Exactly solvable pieces for the SU(4) Heisenberg model on the bilayer kagome lattice, J = (1, 1)

SU(4) spins, each with four colours, sit on the infinite bilayer kagome lattice. Its 2D cell has six sites (A1 to A6), and A2(0,1) is A2 shifted by (0,1) cells. Each cell's 15 bonds form two symmetry classes:
class 1, J₁ = 1: A1–A2, A1–A2(0,1), A1–A3, A1–A3(−1,1), A2–A3, A2–A3(−1,0), A4–A5, A4–A5(−1,1), A4–A6, A4–A6(0,1), A5–A6, A5–A6(1,0) (in a layer, making separate nets)
class 2, J₂ = 1: A1–A4, A2–A6, A3–A5 (rungs, making dimers)
H = Σ J Pᵢⱼ counts each bond once, and Pᵢⱼ swaps two sites' colours. Bound the ground-state energy per site, e.

Decimal bounds are rounded outwards (lower ones down, upper ones up). Gaps and percentages come from the printed numbers.

Let pₖ be the mean of ⟨P⟩ over class k. The classes have 2 and 1/2 bonds per site, so e = 2p₁ + (1/2)p₂. An operator inequality on a small piece, averaged over its symmetry copies, constrains p₁ and p₂ in any state. Minimizing e under such constraints gives a lower bound. A piece's sites are numbered as listed. The sum C of all swaps within a set equals Σ (column − row) over the boxes of its Young diagram, which has at most four rows, and subsets' diagrams combine by the Littlewood–Richardson rule. Diagrams are given by row lengths, in the order of the C terms.

Single bonds allow −1 ≤ p₁, p₂ ≤ 1, so e ≥ −5/2, with the optimum p = (−1, −1).

Stars.
(a) On the five-arm star {A1, A2, A3, A4, A2(0,1), A3(−1,1)}, P₁₂+P₁₃+P₁₄+P₁₅+P₁₆ = C(1…6) − C(2…6) has minimum −3, at [2,2,1,1] [2,2,1] (C = −5, −2) and [3,1³] [3,1,1] (C = −3, 0), and next −2, for example at [3,2,1] [3,2] (C = 0, 2). Its bonds 1–2, 1–3, 1–5, 1–6 (class 1) and 1–4 (class 2) give 4p₁ + p₂ ≥ −3, which the last optimum's −5 violates.
By (a), e = (1/2)(4p₁ + p₂) ≥ −3/2, now at p = (−1/2, −1).

Simplices gain nothing, as p = (−1/2, −1) still satisfies the one inequality kept for these pieces: 3p₁ ≥ −3, from equal weights on the triangle {A1, A2, A3}.

Complete multipartite pieces gain nothing, as p = (−1/2, −1) still satisfies the one inequality kept for these pieces: 2p₁ + 2p₂ ≥ −4, from equal weights on the square {A1, A5, A3, A4} (opposite corners first).

Pieces with weighted inner bonds gain nothing, as p = (−1/2, −1) still satisfies all 6 inequalities kept for these pieces, which aren't listed here.

Trial states give upper bounds.
A group of n sites, antisymmetrized in n colours, has P = −1 inside. Between groups of n and m sites with s colours in common, ⟨P⟩ = s/(nm).
Colour {A1, A2(0,1), A3(−1,1)} with 1,2,3, {A2, A1(0,−1), A3(−1,0)} with 2,3,4, {A3, A2(1,0), A1(1,−1)} with 1,2,4, {A4, A6(0,1), A5(−1,1)} with 2,3,4, {A5, A6(1,0), A4(1,−1)} with 1,2,3 and {A6, A4(0,−1), A5(−1,0)} with 1,2,4, and repeat by (1,1) and (1,−2). Then p₁ = (18 × (−1) + 18 × 2/9)/36 = −7/18 and p₂ = 2/9, so e ≤ −2/3 < −0.6666.
Colour {A1, A4, A2(0,1), A3(−1,1)} with 1,2,3,4, {A2, A1(0,−1), A3(−1,0), A5(−1,0)} with 1,2,3,4 and {A6, A4(0,−1), A5(0,−1), A6(0,−1)} with 1,2,3,4, and repeat by (1,0) and (1,−2). Then p₁ = (10 × (−1) + 14 × 1/4)/24 = −13/48 and p₂ = (2 × (−1) + 4 × 1/4)/6 = −1/6, so e ≤ −5/8 = −0.625.
Random colours have e = 5/8, and the first state gains 31/24 on that.

Each row keeps the pieces above it, except in the last column. Gaps run from the exact fractions above to the −2/3 of the first state, relative to that gain.
pieces added | inequalities kept for these pieces (the strongest for each left side) | e ≥ | gap | e ≥ from these and single bonds
single bonds | 4 | −2.5000 | 142% | −2.5000
stars | 5 | −1.5000 | 65% | −1.5000
simplices | 1 | −1.5000 | 65% | −2.5000
complete multipartite pieces | 1 | −1.5000 | 65% | −2.5000
pieces with weighted inner bonds | 6 | −1.5000 | 65% | −2.5000
Of the inequalities kept in all rows together, ten aren't printed above, as no bound in the table needs them.

So −1.5000 ≤ e ≤ −0.6666. With e ≤ −2/3, single bonds and the lettered inequalities force p₁ ≤ −0.083. Separable pairs have p₁ ≥ 0, so there are entangled bonds in class 1.

With unweighted pieces alone, the bound depends on the number of colours as follows:
colours | inequalities that decide | e ≥
2 | 4p₁ + p₂ ≥ −1 (five-arm star) | −1/2
3 | 4p₁ + p₂ ≥ −2 (five-arm star) | −1
4 | 4p₁ + p₂ ≥ −3 (five-arm star) | −3/2
5 | 4p₁ + p₂ ≥ −4 (five-arm star) | −2
6 or 8 | p₁ ≥ −1 (bond); p₂ ≥ −1 (bond) | −5/2